Bose–Hubbard model on the square brush at filling 1/2

Each site of the infinite square brush (a square lattice of A sites, each with one B site hanging from it) holds any number of bosons, n = b†b. An A site (1/2 of all) has 4 square bonds and 1 pendant bond, and a B site has 1 pendant bond.
H = −Σ_square K_ij − Σ_pendant K_ij + Σ u_i, with K_ij = b_i†b_j + h.c. and u = 15n(n − 1), to which B sites add 16n.
Bound e, the lowest energy per site at mean density ⟨n⟩ = 1/2.

Bounds and percentage ranges are rounded outwards (lower ends down, upper ends up). Gaps and other percentages come from the printed numbers.

Anderson's bound writes H as a sum of overlapping cluster Hamiltonians h, each at least its lowest level. A chemical potential handles the density: replacing u by v = u − 2n shifts e by −1. Each h conserves N = Σ n, so small N can be diagonalized (levels at or near the minimum are rounded down, to certified floors). For the tail of large N, h is bounded by a sum of one-site floors, since ±K_ij ≤ n_i + n_j.
A square bond has h = −K₁₂ + 0.2(v₁ + v₂). On |1, 1⟩, |2, 0⟩ (symmetrized) it is [−0.8, −2; −2, 5.2]. For N = 0…2 the lowest levels are 0, −1.4, −1.4056. For whole n the floor is 3n² − 4.4n ≥ 5n − 6.8 on each end, so h ≥ 5N − 13.6, which is at least 1.4 from N = 3 on.
A pendant bond, from A to B, has h = −K₁₂ + 0.2v₁ + v₂. On |0, 2⟩, |1, 1⟩, |2, 0⟩ it is [58, −√2, 0; −√2, 13.6, −√2; 0, −√2, 5.2]. For N = 0…2 the lowest levels are 0, −0.4692, 4.967. For whole n the floor is 3n² − 4.4n ≥ 5n − 6.8 on A and 15n² − 2n ≥ 5n on B, so h ≥ 5N − 6.8, which is at least 3.2 from N = 2 on.
So e ≥ 1 − 1.4056 + 1/2 × (−0.4692) ≥ −0.641.

For the star of bonds around an A site, let h be 0.79u − 9.9n at the centre, plus the mean of 0.21u − 0.44n − 2K over its 4 square neighbours, plus u − 10.34n − K for its pendant neighbour. For N = 0…9 the lowest levels are 0, −10.064, −10.409, −10.652, −10.783, −10.781, −9.727, −8.467, −7.006, −5.306. For whole n the floor is 11.85n² − 24.75n ≥ 2n − 14.9 on the centre, 0.7875n² − 1.3975n ≥ 2n − 3.645 on each of 4 tips and 15n² − 10.34n ≥ 2n on one tip, so h ≥ 2N − 29.48, which is at least −9.48 from N = 10 on. The stars add up to H with u replaced by u − 10.34n, so e ≥ 5.17 + 1/2 × (−10.783) ≥ −0.222.

Trial states bound e from above. The best Gutzwiller product of one-site states that was found has n = 1 on A, and n = 0 on B. On-site energy 0 and hopping 0 give, allowing 0.001 for rounding errors, e ≤ 0.001. Products of clusters of 2 sites, holding all the pendant bonds, give −0.031. Those of 4 sites, holding 1/4 of the square bonds and all the pendant bonds, give −0.064.

In the table, a cluster's bonds first have equal weights within a class, each with its share of its ends. Then each u, n and bond gets its own weight. The chemical potential is optimized for every entry. Sectors up to the listed N (lower for a row's smaller clusters) are certified one by one, on symmetric states, which hold the lowest level by Perron–Frobenius. A double star is a bond and every bond that touches it. An asterisk means that the tail's floor is reached, so a higher N could do better. Gaps from the reweighted bounds to −0.064 are relative to T = 0.129, the size of the hopping energy in the cluster product.
clusters | sites | N ≤ | states in the largest sector | e ≥ (equal) | e ≥ (reweighted) | gap | seconds
bonds | 2, 2 | 24 | 25 | −0.641 | −0.538 | 367% | 0.2
4-rings + pendant bonds | 4, 2 | 12 | 72 | −0.390 | −0.319* | 198% | 0.3
stars | 6 | 9 | 233 | −0.256 | −0.221 | 122% | 0.2
two 4-rings on one bond + pendant bonds | 6, 2 | 18 | 8536 | −0.338 | −0.266* | 157% | 3
double stars | 10, 6 | 17 | 124643 | −0.248 | −0.199 | 105% | 140

Once averaged over the lattice's symmetries, a state has the same ⟨n⟩, ⟨u⟩ and ⟨K⟩ throughout each class, and reweighting exploits that. The optimum of the equally weighted double stars has these uncertified averages (leaving out a cluster whose bonds' best weights are nearly 0, where any missing share lies):
part | averages | its best share of the class's u or K
α: 2 A sites of degree 5 | ⟨n⟩ = 0.99, ⟨u⟩ = 0.43 | 0.87
β: 6 A sites of degree 1 | ⟨n⟩ = 1.00, ⟨u⟩ = 0.28 | 0.12
γ: 2 B sites of degree 1 | ⟨n⟩ = 0.01, ⟨u⟩ = 0.14 | 0.71
1 square bond α–α | ⟨K⟩ = 0.25 | 0.28
6 square bonds α–β | ⟨K⟩ = 0.44 | 0.71
2 pendant bonds α–γ | ⟨K⟩ = 0.18 | 0.99
After reweighting, ⟨u⟩ = 0.39 on A sites, ⟨u⟩ = 0.09 on B sites, ⟨K⟩ = 0.37 on square bonds and ⟨K⟩ = 0.14 on pendant bonds. Leaving the weights of n, of u or of the bonds unoptimized gives −0.232, −0.228 or −0.217. With all weights free, also making equivalent sites agree on every P(n) up to n = 4 adds nothing visible. Thus −0.199 ≤ e ≤ −0.064, and the Gutzwiller bound is too high by 50% to 156% of T.

With the hopping scaled by s, using reweighted stars:
s | e ≥ | Gutzwiller e ≤ | its largest |⟨b⟩|
1/4 | −0.011 | 0.001 | 0
1/2 | −0.048 | 0.001 | 0
3/4 | −0.115 | 0.001 | 0
5/4 | −0.371 | −0.003 | 0.25
3/2 | −0.571 | −0.108 | 0.54
2 | −1.116 | −0.590 | 0.73
As e is concave in s, the true hopping energy at s = 1 is at least (−0.571 + 0.064)/0.5 = −1.014 and at most (−0.064 + 0.011)/0.75 < −0.070.